A local average in the hard-core lattice gas on the sodalite net

The infinite sodalite net has sites A to F in each cell (x,y,z). The bonds are A–B, A–C, A–D(1,0,0), A–E(0,0,−1), B–C(0,1,0), B–D, B–F(0,0,−1), C–E, C–F(1,0,0), D–E(0,1,0), D–F, E–F and their translates, where a bare letter means cell 0. Each site holds n = 0 or 1 particles. The Boltzmann weight has a factor (1 − nᵢnⱼ) for each bond and (1/3)^nᵢ for each site. Bound ⟨nᵢ⟩ on site F, averaged over the lattice's symmetries, in any periodic Gibbs state.

Bounds are rounded outwards (lower ones down, upper ones up), and the gaps between them come from the printed numbers.

Averaging over lattice symmetries keeps a state Gibbs. In a Gibbs state any finite set of free sites has Boltzmann probabilities given its boundary (the Dobrushin–Lanford–Ruelle equations), but the boundary's distribution is unknown. So any quantity's average lies between its least and greatest conditional mean, and terms that average to zero by symmetry may be added to it first. The tables give these conditional means, with one boundary state for each distinct row of means, and in each ⟨X⟩ is the wanted average. Boundary states that break an exclusion, or leave the free sites no allowed state, cannot occur and are left out.

Let site 0 = A be free, with the boundary 1 = B, 2 = C, 3 = D(1,0,0), 4 = E(0,0,−1). Take X = n₀ and Y = (n₁ + n₂ + n₃ + n₄)/4. By symmetry ⟨X⟩ = ⟨Y⟩.
boundary | odds 0:1 | X | Y | X − (1/2)(X − Y) | X − (1/5)(X − Y)
0000 | 3:1 | 1/4 | 0 | 1/8 | 1/5
0001 | 1:0 | 0 | 1/4 | 1/8 | 0.050
0011 | 1:0 | 0 | 1/2 | 0.250 | 0.100
0111 | 1:0 | 0 | 3/4 | 0.375 | 0.150
1111 | 1:0 | 0 | 1 | 0.500 | 1/5
X − (1/2)(X − Y) is least at 0000 and 0001, so ⟨X⟩ ≥ 1/8. X − (1/5)(X − Y) is greatest at 0000 and 1111, so ⟨X⟩ ≤ 1/5.

Let sites 0 = A and 1 = B be free, with the boundary 2 = C, 3 = D(1,0,0), 4 = E(0,0,−1), 5 = C(0,1,0), 6 = D, 7 = F(0,0,−1). Take X = (n₀ + n₁)/2, Y = (n₂ + n₃ + n₄ + n₅ + n₆ + n₇)/6, V = (n₀n₅ + n₀n₆ + n₁n₂ + n₁n₃)/4 and W = (n₂n₄ + n₃n₄ + n₅n₇ + n₆n₇)/4. By symmetry ⟨X⟩ = ⟨Y⟩ and ⟨V⟩ = ⟨W⟩.
boundary | odds 00:01:10 | X | Y | V | W | X − (3/8)(X − Y) + (1/4)(V − W) | X − (1/6)(X − Y) + (1/17)(V − W)
000000 | 3:1:1 | 1/5 | 0 | 0 | 0 | 1/8 | 0.167
000001 | 3:0:1 | 1/8 | 1/6 | 0 | 0 | 0.141 | 0.132
000010 | 3:0:1 | 1/8 | 1/6 | 1/16 | 0 | 0.156 | 0.136
000011 | 3:0:1 | 1/8 | 1/3 | 1/16 | 1/4 | 0.156 | 0.149
000110 | 3:0:1 | 1/8 | 1/3 | 1/8 | 0 | 0.234 | 409/2448
000111 | 3:0:1 | 1/8 | 1/2 | 1/8 | 1/2 | 0.172 | 0.165
001010 | 1:0:0 | 0 | 1/3 | 0 | 0 | 1/8 | 0.056
001110 | 1:0:0 | 0 | 1/2 | 0 | 0 | 0.188 | 0.083
010011 | 1:0:0 | 0 | 1/2 | 0 | 1/4 | 1/8 | 0.069
010111 | 1:0:0 | 0 | 2/3 | 0 | 1/2 | 1/8 | 0.082
011110 | 1:0:0 | 0 | 2/3 | 0 | 1/4 | 0.188 | 0.096
110110 | 1:0:0 | 0 | 2/3 | 0 | 0 | 0.250 | 0.111
110111 | 1:0:0 | 0 | 5/6 | 0 | 1/2 | 0.188 | 0.109
X − (3/8)(X − Y) + (1/4)(V − W) is least at 000000, 001010 and two other rows, so ⟨X⟩ ≥ 1/8. X − (1/6)(X − Y) + (1/17)(V − W) is greatest at 000110, so ⟨X⟩ ≤ 409/2448.

Let sites 0 = E(0,0,−1), 1 = A and 2 = B be free, with the boundary 3 = C(0,0,−1), 4 = D(0,−1,−1), 5 = F(0,0,−1), 6 = C, 7 = D(1,0,0), 8 = C(0,1,0), 9 = D. Take X = (n₀ + n₂)/2, Y = (n₁ + n₃ + n₄ + n₅ + n₆ + n₇ + n₈ + n₉)/8, V = n₁ and W = (n₆ + n₇)/2. By symmetry ⟨X⟩ = ⟨Y⟩, ⟨X⟩ = ⟨V⟩ and ⟨X⟩ = ⟨W⟩.
boundary | odds 000:001:010:100:101 | X | Y | V | W | X − (7/13)(X − V) − (9/35)(X − W) | X − (19/30)(X − V) − (4/45)(X − W)
0000000 | 9:3:3:3:1 | 4/19 | 3/152 | 3/19 | 0 | 1107/8645 | 271/1710
0000001 | 3:0:1:1:0 | 1/10 | 3/20 | 1/5 | 0 | 0.1281 | 0.154
0000011 | 3:0:1:1:0 | 1/10 | 11/40 | 1/5 | 0 | 0.1281 | 0.154
0000100 | 9:3:0:3:1 | 1/4 | 1/8 | 0 | 1/2 | 0.180 | 0.114
0000101 | 3:0:0:1:0 | 1/8 | 1/4 | 0 | 1/2 | 0.154 | 0.079
0000111 | 3:0:0:1:0 | 1/8 | 3/8 | 0 | 1/2 | 0.154 | 0.079
0001100 | 9:3:0:3:1 | 1/4 | 1/4 | 0 | 1 | 0.308 | 0.158
0001101 | 3:0:0:1:0 | 1/8 | 3/8 | 0 | 1 | 0.283 | 0.124
0001111 | 3:0:0:1:0 | 1/8 | 1/2 | 0 | 1 | 0.283 | 0.124
0010000 | 3:0:1:0:0 | 0 | 5/32 | 1/4 | 0 | 0.135 | 0.158
0010001 | 3:0:1:0:0 | 0 | 9/32 | 1/4 | 0 | 0.135 | 0.158
0010011 | 3:0:1:0:0 | 0 | 13/32 | 1/4 | 0 | 0.135 | 0.158
0010100 | 1:0:0:0:0 | 0 | 1/4 | 0 | 1/2 | 0.129 | 0.044
0010101 | 1:0:0:0:0 | 0 | 3/8 | 0 | 1/2 | 0.129 | 0.044
0010111 | 1:0:0:0:0 | 0 | 1/2 | 0 | 1/2 | 0.129 | 0.044
0011100 | 1:0:0:0:0 | 0 | 3/8 | 0 | 1 | 0.257 | 0.089
0011101 | 1:0:0:0:0 | 0 | 1/2 | 0 | 1 | 0.257 | 0.089
0011111 | 1:0:0:0:0 | 0 | 5/8 | 0 | 1 | 0.257 | 0.089
0110011 | 3:0:1:0:0 | 0 | 17/32 | 1/4 | 0 | 0.135 | 0.158
0110111 | 1:0:0:0:0 | 0 | 5/8 | 0 | 1/2 | 0.129 | 0.044
0111111 | 1:0:0:0:0 | 0 | 3/4 | 0 | 1 | 0.257 | 0.089
1110011 | 3:0:1:0:0 | 0 | 21/32 | 1/4 | 0 | 0.135 | 0.158
1110111 | 1:0:0:0:0 | 0 | 3/4 | 0 | 1/2 | 0.129 | 0.044
1111111 | 1:0:0:0:0 | 0 | 7/8 | 0 | 1 | 0.257 | 0.089
X − (7/13)(X − V) − (9/35)(X − W) is least at 0000000, so ⟨X⟩ ≥ 1107/8645. X − (19/30)(X − V) − (4/45)(X − W) is greatest at 0000000, so ⟨X⟩ ≤ 271/1710.

Using every such identity gives a linear program for the boundary states' probabilities. Each row below adds one set of free sites, which replaces any that it contains. Gaps are relative to |⟨nᵢ⟩|, which is 0.142 at the last row's midpoint.
region added | unknowns | ⟨nᵢ⟩ ≥ | ⟨nᵢ⟩ ≤ | gap | time
each single site | 6 | 0.125 | 0.200 | 53% | <0.01 s
A, B | 17 | 0.125 | 0.149 | 17% | 0.01 s
E(0,0,−1), A, B | 48 | 0.133 | 0.149 | 11% | 0.02 s
A, B, C | 126 | 0.1392 | 0.1485 | 6.5% | 0.07 s
E(0,0,−1), F(0,0,−1), A, B | 112 | 0.1392 | 0.1485 | 6.5% | 0.06 s
E(0,0,−1), A, B, C, D(1,0,0) | 196 | 0.1401 | 0.1485 | 5.9% | 0.1 s
C(−1,0,−1), D(0,0,−1), E(0,0,−1), F(0,0,−1), A, B | 576 | 0.1401 | 0.1432 | 2.2% | 0.9 s
A, C, D(1,0,0), E(1,0,0), F(1,0,0), A(1,0,1), B(1,0,1) | 570 | 0.1403 | 0.1432 | 2.0% | 0.6 s

In row 5, the range is [0.0000, 0.1740] from one region and its own symmetries alone, [0.1290, 0.1585] with identities between single sites and [0.1379, 0.1485] with those between pairs. The largest shifts, in total variation, that each neighbour alone can cause in a site's distribution sum to as much as 4×1/4 = 1.00, so Dobrushin's criterion does not apply. With the weight (1/3)^(nᵢ) changed to w^(nᵢ), row 5 gives [0.0799, 0.0808] at w = 1/8, [0.1068, 0.1099] at w = 1/5, [0.1654, 0.1850] at w = 1/2 and [0.1833, 0.2139] at w = 2/3.